Lehmann's and Ritz's bounds from two functions for a well between two plateaus

(a) A particle on the line has H = −d²/dx² + V with V = 8 tanh⁴x − (1/4) tanh²x − (1/4) tanh x (ħ²/2m = 1). E₀ < E₁ < … are its levels. Enclose E₀ and E₁ with 2 × 2 matrices.
(b) As in (a), with V = 8 tanh⁴x − (1/4) tanh²x − tanh x.
(c) As in (a), with V = 8 tanh⁴x − (1/4) tanh²x − 2 tanh x.

Bounds, including those on roots, are rounded outwards (lower ones down, upper ones up). Percentage gaps come from the rounded numbers as printed.

(a) Put t = tanh x ∈ (−1, 1), so that t′ = 1 − t² and V = 8t⁴ − t²/4 − t/4, which tends to 8 on the left and 15/2 on the right.

Let E₂ mean the edge of the continuum if there is no third level. The Rosen–Morse potential V₀ = 12t² − 3t/10 has levels eₙ = 12 − (3 − n)² − (9/400)/(3 − n)² while 3 − n > √15/10, and a continuum from 117/10. Since
  V − V₀ + 19/4 = 8t⁴ − 49t²/4 + t/20 + 19/4 = 8(t + 7/8)²(t − 7/8)² + (t/20 + 31/512) ≥ 0
min–max gives E₂ ≥ 4391/400 − 19/4 = 2491/400 > 31/5.

Put K = H − 31/5, and take χ₁ = φ = (sech x)^(3/2) and χ₂ = tφ. Then Kχ₁ = (8t⁴ − 4t² − t/4 − 47/10)φ and Kχ₂ = (8t⁵ − 9t³ − t²/4 + 3t/10)φ. Averaging over the normalized φ², (n + 3)⟨tⁿ⁺¹⟩ = n⟨tⁿ⁻¹⟩, so ⟨t⟩ = 0, ⟨t²⟩ = 1/4, ⟨t³⟩ = 0, ⟨t⁴⟩ = 1/8, ⟨t⁵⟩ = 0, ⟨t⁶⟩ = 5/64, ⟨t⁷⟩ = 0, ⟨t⁸⟩ = 7/128, ⟨t⁹⟩ = 0 and ⟨t¹⁰⟩ = 21/512. Then
  A₁₁ = (χ₁, Kχ₁) = ⟨8t⁴ − 4t² − t/4 − 47/10⟩ = 1 − 1 − 47/10 = −47/10
  A₁₂ = (χ₁, Kχ₂) = ⟨8t⁵ − 9t³ − t²/4 + 3t/10⟩ = −1/16
  A₂₂ = (χ₂, Kχ₂) = ⟨8t⁶ − 9t⁴ − t³/4 + 3t²/10⟩ = 5/8 − 9/8 + 3/40 = −17/40
  B₁₁ = (Kχ₁, Kχ₁) = ⟨64t⁸ − 64t⁶ − 4t⁵ − 296t⁴/5 + 2t³ + 3013t²/80 + 47t/20 + 2209/100⟩ = 7/2 − 5 − 37/5 + 3013/320 + 2209/100 = 36169/1600
  B₁₂ = (Kχ₁, Kχ₂) = ⟨64t⁹ − 104t⁷ − 4t⁶ + 4t⁵/5 + 13t⁴/4 + 3293t³/80 + 11t²/10 − 141t/100⟩ = −5/16 + 13/32 + 11/40 = 59/160
  B₂₂ = (Kχ₂, Kχ₂) = ⟨64t¹⁰ − 144t⁸ − 4t⁷ + 429t⁶/5 + 9t⁵/2 − 427t⁴/80 − 3t³/20 + 9t²/100⟩ = 21/8 − 63/8 + 429/64 − 427/640 + 9/400 = 2587/3200
and the overlaps are S = [[1, 0], [0, 1/4]]. A is negative definite, with determinant 12759/6400.

Write E = 31/5 − s. Ritz's det(A + sS) = 0 is 1600s² − 10240s + 12759 = 0, with roots of at least 4.705 and 1.694. Lehmann's det(B + sA) = 0 is 10207200s² − 68408080s + 92873003 = 0, with roots of at most 4.811 and 1.892. The latter is Ritz's method for 1/K on the vectors Kχ, and gives lower bounds on E₀ and E₁, since K has no third negative level.

So 1.389 ≤ E₀ ≤ 1.495 and 4.308 ≤ E₁ ≤ 4.506, gaps of 3.5% and 6.5% of the numerical spacing. The uncertified numerical values are 1.4168 and 4.4741.

(b) Put t = tanh x ∈ (−1, 1), so that t′ = 1 − t² and V = 8t⁴ − t²/4 − t, which tends to 35/4 on the left and 27/4 on the right.

The Rosen–Morse potential V₀ = 12t² − t has levels eₙ = 12 − (3 − n)² − (1/4)/(3 − n)² while 3 − n > √2/2, and a continuum from 11. Since
  V − V₀ + 19/4 = 8t⁴ − 49t²/4 + 19/4 = 8(t² − 49/64)² + 31/512 ≥ 0
min–max gives E₂ ≥ 43/4 − 19/4 = 6.

Put K = H − 6, and take χ₁ = φ = (sech x)^(3/2) and χ₂ = tφ. Then Kχ₁ = (8t⁴ − 4t² − t − 9/2)φ and Kχ₂ = (8t⁵ − 9t³ − t² + t/2)φ. Averaging over the normalized φ², (n + 3)⟨tⁿ⁺¹⟩ = n⟨tⁿ⁻¹⟩, so ⟨t⟩ = 0, ⟨t²⟩ = 1/4, ⟨t³⟩ = 0, ⟨t⁴⟩ = 1/8, ⟨t⁵⟩ = 0, ⟨t⁶⟩ = 5/64, ⟨t⁷⟩ = 0, ⟨t⁸⟩ = 7/128, ⟨t⁹⟩ = 0 and ⟨t¹⁰⟩ = 21/512. Then
  A₁₁ = (χ₁, Kχ₁) = ⟨8t⁴ − 4t² − t − 9/2⟩ = 1 − 1 − 9/2 = −9/2
  A₁₂ = (χ₁, Kχ₂) = ⟨8t⁵ − 9t³ − t² + t/2⟩ = −1/4
  A₂₂ = (χ₂, Kχ₂) = ⟨8t⁶ − 9t⁴ − t³ + t²/2⟩ = 5/8 − 9/8 + 1/8 = −3/8
  B₁₁ = (Kχ₁, Kχ₁) = ⟨64t⁸ − 64t⁶ − 16t⁵ − 56t⁴ + 8t³ + 37t² + 9t + 81/4⟩ = 7/2 − 5 − 7 + 37/4 + 81/4 = 21
  B₁₂ = (Kχ₁, Kχ₂) = ⟨64t⁹ − 104t⁷ − 16t⁶ + 4t⁵ + 13t⁴ + 79t³/2 + 4t² − 9t/4⟩ = −5/4 + 13/8 + 1 = 11/8
  B₂₂ = (Kχ₂, Kχ₂) = ⟨64t¹⁰ − 144t⁸ − 16t⁷ + 89t⁶ + 18t⁵ − 8t⁴ − t³ + t²/4⟩ = 21/8 − 63/8 + 445/64 − 1 + 1/16 = 49/64
and the overlaps are S = [[1, 0], [0, 1/4]]. A is negative definite, with determinant 13/8.

Write E = 6 − s. Ritz's det(A + sS) = 0 is 2s² − 12s + 13 = 0, with roots of at least 4.581 and 1.418. Lehmann's det(B + sA) = 0 is 208s² − 1361s + 1816 = 0, with roots of at most 4.677 and 1.868.

So 1.323 ≤ E₀ ≤ 1.419 and 4.132 ≤ E₁ ≤ 4.582, gaps of 3.1% and 15% of the numerical spacing. The uncertified numerical values are 1.3550 and 4.4262.

(c) Put t = tanh x ∈ (−1, 1), so that t′ = 1 − t² and V = 8t⁴ − t²/4 − 2t, which tends to 39/4 on the left and 23/4 on the right.

The Rosen–Morse potential V₀ = 336t²/25 − 48t/25 has levels eₙ = 336/25 − (16/5 − n)² − (576/625)/(16/5 − n)² while 16/5 − n > 2√6/5, and a continuum from 288/25. Since
  V − V₀ + 6 = 8t⁴ − 1369t²/100 − 2t/25 + 6 = 8(t² − 5/6)² + (1 − t)(107t/300 + 131/300) + 7/900 ≥ 0
min–max gives E₂ ≥ 284/25 − 6 = 134/25 > 16/3.

Put K = H − 16/3, and take χ₁ = φ = e^x·(sech x)^(3/2) and χ₂ = tφ. Then Kχ₁ = (8t⁴ − 4t² + t − 29/6)φ and Kχ₂ = (8t⁵ − 9t³ + 3t² + t/6 − 2)φ. Averaging over the normalized φ², (n + 3)⟨tⁿ⁺¹⟩ = n⟨tⁿ⁻¹⟩ + 2⟨tⁿ⟩, so ⟨t⟩ = 2/3, ⟨t²⟩ = 7/12, ⟨t³⟩ = 1/2, ⟨t⁴⟩ = 11/24, ⟨t⁵⟩ = 5/12, ⟨t⁶⟩ = 25/64, ⟨t⁷⟩ = 35/96, ⟨t⁸⟩ = 133/384, ⟨t⁹⟩ = 21/64 and ⟨t¹⁰⟩ = 161/512. Then
  A₁₁ = (χ₁, Kχ₁) = ⟨8t⁴ − 4t² + t − 29/6⟩ = 11/3 − 7/3 + 2/3 − 29/6 = −17/6
  A₁₂ = (χ₁, Kχ₂) = ⟨8t⁵ − 9t³ + 3t² + t/6 − 2⟩ = 10/3 − 9/2 + 7/4 + 1/9 − 2 = −47/36
  A₂₂ = (χ₂, Kχ₂) = ⟨8t⁶ − 9t⁴ + 3t³ + t²/6 − 2t⟩ = 25/8 − 33/8 + 3/2 + 7/72 − 4/3 = −53/72
  B₁₁ = (Kχ₁, Kχ₁) = ⟨64t⁸ − 64t⁶ + 16t⁵ − 184t⁴/3 − 8t³ + 119t²/3 − 29t/3 + 841/36⟩ = 133/6 − 25 + 20/3 − 253/9 − 4 + 833/36 − 58/9 + 841/36 = 106/9
  B₁₂ = (Kχ₁, Kχ₂) = ⟨64t⁹ − 104t⁷ + 32t⁶ − 4t⁵/3 − 37t⁴ + 275t³/6 − 19t²/3 − 101t/36 + 29/3⟩ = 21 − 455/12 + 25/2 − 5/9 − 407/24 + 275/12 − 133/36 − 101/54 + 29/3 = 1099/216
  B₂₂ = (Kχ₂, Kχ₂) = ⟨64t¹⁰ − 144t⁸ + 48t⁷ + 251t⁶/3 − 86t⁵ + 6t⁴ + 37t³ − 431t²/36 − 2t/3 + 4⟩ = 161/8 − 399/8 + 35/2 + 6275/192 − 215/6 + 11/4 + 37/2 − 3017/432 − 4/9 + 4 = 4183/1728
and the overlaps are S = [[1, 2/3], [2/3, 7/12]]. A is negative definite, with determinant 247/648.

Write E = 16/3 − s. Ritz's det(A + sS) = 0 is 90s² − 420s + 247 = 0, with roots of at least 3.976 and 0.69. Lehmann's det(B + sA) = 0 is 35568s² − 209319s + 244786 = 0, with roots of at most 4.276 and 1.61.

So 1.057 ≤ E₀ ≤ 1.358 and 3.723 ≤ E₁ ≤ 4.644, gaps of 9.7% and 30% of the numerical spacing. The uncertified numerical values are 1.1623 and 4.2593.